Weighted cluster bounds for the t–Jz model on the edge-centred cubic lattice at n = 1/2

Spin-½ electrons move on an infinite three-dimensional lattice with sites A, B, C and D in each cell, and the operators c are projected so that no site is doubly occupied. Each cell's bonds, with the far end's cell offset in brackets, are A–B, A–C, A–D, B–A(1,0,0), C–A(0,1,0), D–A(0,0,1). Coordination numbers are 6 for A, and 2 for B, C and D.

  H = Σ_bonds [−t T_ij + Jz(Sᶻ_i Sᶻ_j − (1/4) n_i n_j)],

with T_ij = Σ_σ (c†_iσ c_jσ + h.c.), n_i = n_i↑ + n_i↓ and S_i the spin at i. Here t = 1 and Jz = 0.3. There are n = 1/2 electrons per site, or 2 per cell, with any magnetization, and e is the ground-state energy per site. How well do clusters of 2 to 10 sites bound e from below?

Bounds are rounded outwards (lower ones down, upper ones up). Unless stated otherwise, gaps and percentages come from the printed numbers.

Single bonds. First write H as a sum of two-site operators h.
  6 per cell (1 = A, 2 = B): h = −T_12 + 0.3 Sᶻ_1 Sᶻ_2 − 0.075 n_1 n_2. With N = 0 to 2 electrons the lowest levels are 0, −1 and −0.15.
The minima add, so e ≥ 6 × (−1)/4 = −1.5000.

Upper bounds come from trial states. Uncorrelated sites, filled at random, have energy −9/320. A Fermi sea with one fixed spin direction on each site (a net spin of 0.25 per site) gives e ≤ −0.6205. Separate rods holding 5/6 of the bonds, in matrix-product states of bond dimension 120, give e ≤ −0.6404. A gap is the distance from a lower bound to −0.6404, relative to the energy −9/320 + 0.6404 ≈ 0.6123 gained over the uncorrelated sites.

Anderson's clusters. Averaging a ground state over the lattice's symmetries keeps its energy and gives equivalent terms equal means. The equivalent sites are B ~ C ~ D. So if a cluster operator h has the same total coefficient, for each type of term, as one cell of H − μ Σ n_i, then 4e − 2μ = ⟨h⟩, which is at least the lowest level λ of h over all sectors of particle number and Sᶻ. Each bound has its own best μ, and a cluster's means refer to a mixture of the lowest states of h with the right density. The table gives the lower bound on e when each total is shared equally, and when the shares are optimized. Sites are named by position, so B100 is site B of cell (1,0,0).
row | sites | shape | bonds | largest sector | equal weights | optimized | gap | seconds
(a) | A000 B000 C000 | path | 2 | 6 | −1.0899 | −1.0899 | 73% | <0.1
(b) | A000 B000 A100 | path | 2 | 6 | −1.0938 | −1.0938 | 74% | <0.1
(c) | A000 B000 C000 D000 | star | 3 | 12 | −1.0383 | −1.0383 | 65% | <0.1
(d) | A000 B000 C000 A010 | path | 3 | 12 | −1.1414 | −1.0892 | 73% | <0.1
(e) | B010 C100 A110 B110 C110 | star | 4 | 30 | −0.9138 | −0.9138 | 45% | <0.1
(f) | A000 B000 C000 A010 A100 | path | 4 | 30 | −1.0592 | −1.0335 | 64% | 0.1
(g) | B011 C101 D110 A111 B111 C111 | star | 5 | 90 | −0.8277 | −0.8277 | 31% | 0.1
(h) | A000 B000 C000 D000 A001 A010 | tree | 5 | 90 | −1.0634 | −0.9715 | 54% | 0.3
(i) | B011 C101 D110 A111 B111 C111 D111 | star | 6 | 210 | −0.7627 | −0.7627 | 20% | 0.3
(j) | A000 B000 C000 A010 B010 A100 C100 A110 | 8-ring | 8 | 560 | −1.0126 | −1.0126 | 61% | 0.2
(k) | A011 B011 C101 D110 A111 B111 C111 D111 | tree | 7 | 560 | −0.8453 | −0.7627 | 20% | 1
(l) | A000 B000 C000 D000 A001 B001 A100 D100 A101 | 8-ring, one dangling site | 9 | 1680 | −0.9746 | −0.9543 | 51% | 4
(m) | A011 B011 C101 D110 A111 B111 C111 D111 A211 | tree | 8 | 1680 | −0.9049 | −0.7626 | 20% | 4
(n) | A001 B001 C001 D010 A011 B011 D011 A101 C101 A111 | 8-ring, two dangling sites | 10 | 4200 | −0.9540 | −0.8959 | 42% | 16
(o) | A011 B011 A101 C101 A110 D110 A111 B111 C111 D111 | tree | 9 | 4200 | −0.9488 | −0.7625 | 20% | 25
With equal weights (d), (f), (h), (j), (k), (l), (m), (n) and (o) each lose to some smaller cluster. At equal size, optimized (k) beats (j), (m) beats (l) and (o) beats (n) despite having fewer bonds.

Number the sites as listed, from 1. Row (d) has bonds 12 13 34. Its optimized weights, at μ = 0, round to
  h = −1.15 T_12 − 2.85 T_13 − 2 T_34 + 0.56 Sᶻ_1 Sᶻ_2 + 0.65 Sᶻ_1 Sᶻ_3 + 0.59 Sᶻ_3 Sᶻ_4 − 0.39 n_1 n_2 + 0.13 n_1 n_3 − 0.19 n_3 n_4 + 0.05 n_1 − 0.05 n_4 + 0.04 n_2 − 0.04 n_3.
With 0, 1, 2, … electrons the lowest levels are about 0.00, −3.62, −4.357, −4.07, −0.90. The proved minimum gives e ≥ −4.3567/4 ≥ −1.0892.

Row (f) has bonds 12 13 25 34. Its optimized weights, at μ = −0.2, round to
  h = −4.03(T_12 + T_13)/2 − 1.97(T_25 + T_34)/2 + 0.93(Sᶻ_1 Sᶻ_2 + Sᶻ_1 Sᶻ_3)/2 + 0.87(Sᶻ_2 Sᶻ_5 + Sᶻ_3 Sᶻ_4)/2 − 0.33(n_1 n_2 + n_1 n_3)/2 − 0.12(n_2 n_5 + n_3 n_4)/2 − 0.04 n_1 + 0.24(n_4 + n_5)/2 + 0.6(n_2 + n_3)/2.
The levels are about 0.00, −2.88, −3.735, −3.733, −2.78, −0.10. The proved minimum gives e ≥ [−3.7354 − 0.2 × 2]/4 ≥ −1.0339. A separate certificate, not shown, has less rounded coefficients, and its own minimum over all particle numbers gives −1.0335.

Row (h) has bonds 12 13 14 36 45. Its optimized weights, at μ = −0.02, round to
  h = −1.33 T_12 − 3.76(T_13 + T_14)/2 − 0.91(T_36 + T_45)/2 − 0.75 Sᶻ_1 Sᶻ_2 + 0.11(Sᶻ_1 Sᶻ_3 + Sᶻ_1 Sᶻ_4)/2 + 2.44(Sᶻ_3 Sᶻ_6 + Sᶻ_4 Sᶻ_5)/2 + 0.42 n_1 n_2 − 0.54(n_1 n_3 + n_1 n_4)/2 − 0.33(n_3 n_6 + n_4 n_5)/2 − 0.15 n_1 + 0.17(n_5 + n_6)/2 − 0.43 n_2 + 0.49(n_3 + n_4)/2.
The levels are about 0.00, −3.03, −3.68, −3.846, −3.846, −3.72, −1.20. The proved minimum gives e ≥ [−3.8459 − 0.02 × 2]/4 ≥ −0.9715.

Row (k) has bonds 12 25 35 45 56 57 58. In its certificate, at μ = 0.26, h is the sum over rows of the coefficient times the average of the operators.
operators | equal share | mean at equal shares (uncertified) | optimized coefficient, rounded
T_ij, total −6:
  T_12 | 1/7 | 0.93 | 0
  T_25 | 1/7 | 0.32 | −1
  T_35, T_45, T_56, T_57, T_58 | 5/7 | 0.51 | −5
Sᶻ_i Sᶻ_j, total 1.8:
  Sᶻ_1 Sᶻ_2 | 1/7 | −0.0008 | 0
  Sᶻ_2 Sᶻ_5 | 1/7 | −0.01 | 0.3
  Sᶻ_3 Sᶻ_5, Sᶻ_4 Sᶻ_5, Sᶻ_5 Sᶻ_6, Sᶻ_5 Sᶻ_7, Sᶻ_5 Sᶻ_8 | 5/7 | −0.02 | 1.5
n_i n_j, total −0.45:
  n_1 n_2 | 1/7 | 0.05 | 0
  n_2 n_5 | 1/7 | 0.25 | −0.08
  n_3 n_5, n_4 n_5, n_5 n_6, n_5 n_7, n_5 n_8 | 5/7 | 0.21 | −0.37
n_i on A, total −0.26:
  n_1 | 1/2 | 0.52 | 0
  n_5 | 1/2 | 0.52 | −0.26
n_i on B, C and D, total −0.78:
  n_2 | 1/6 | 0.51 | −0.13
  n_3, n_4, n_6, n_7, n_8 | 5/6 | 0.49 | −0.65
The levels are about 0.00, −2.65, −3.565, −3.571, −3.573, −3.573, −3.556, −3.537, −1.94. The proved minimum gives e ≥ [−3.5728 + 0.26 × 2]/4 = −0.7632. A separate certificate with less rounded coefficients gives −0.7627. Equal weights let ⟨T_12⟩ exceed ⟨T_25⟩ by 0.61, and the optimum brings both to about 0.49. Site 1 ends up unused.

Reweighting (k) gains 0.0826, or 40% of its gap at equal weights. By the unrounded bounds of separate runs, reweighting only T_ij gives 81% of that gain, only n_i n_j gives 27%, only Sᶻ_i Sᶻ_j gives 8% and only n_i gives 1%. Reweighting all but T_ij gives 83%, all but n_i n_j gives over 99%, all but Sᶻ_i Sᶻ_j gives over 99% and all but n_i gives 94%.

The gap 0.1223 of (k) splits among the terms of H by the difference of their uncertified means:
term | coefficient per site | mean in the bound | in the best trial state | part of the gap
T_ij | −1.5 | 0.485 | 0.404 | 0.122
Sᶻ_i Sᶻ_j | 0.45 | −0.022 | −0.021 | 0.0005
n_i n_j | −0.1125 | 0.220 | 0.225 | −0.001

Result: −0.7625 ≤ e ≤ −0.6404, a gap of 20%. The lower bound comes from row (o), by a separate certificate that is not shown. The best mean-field energy found, −0.6205, is too high by 0.0199 to 0.1420.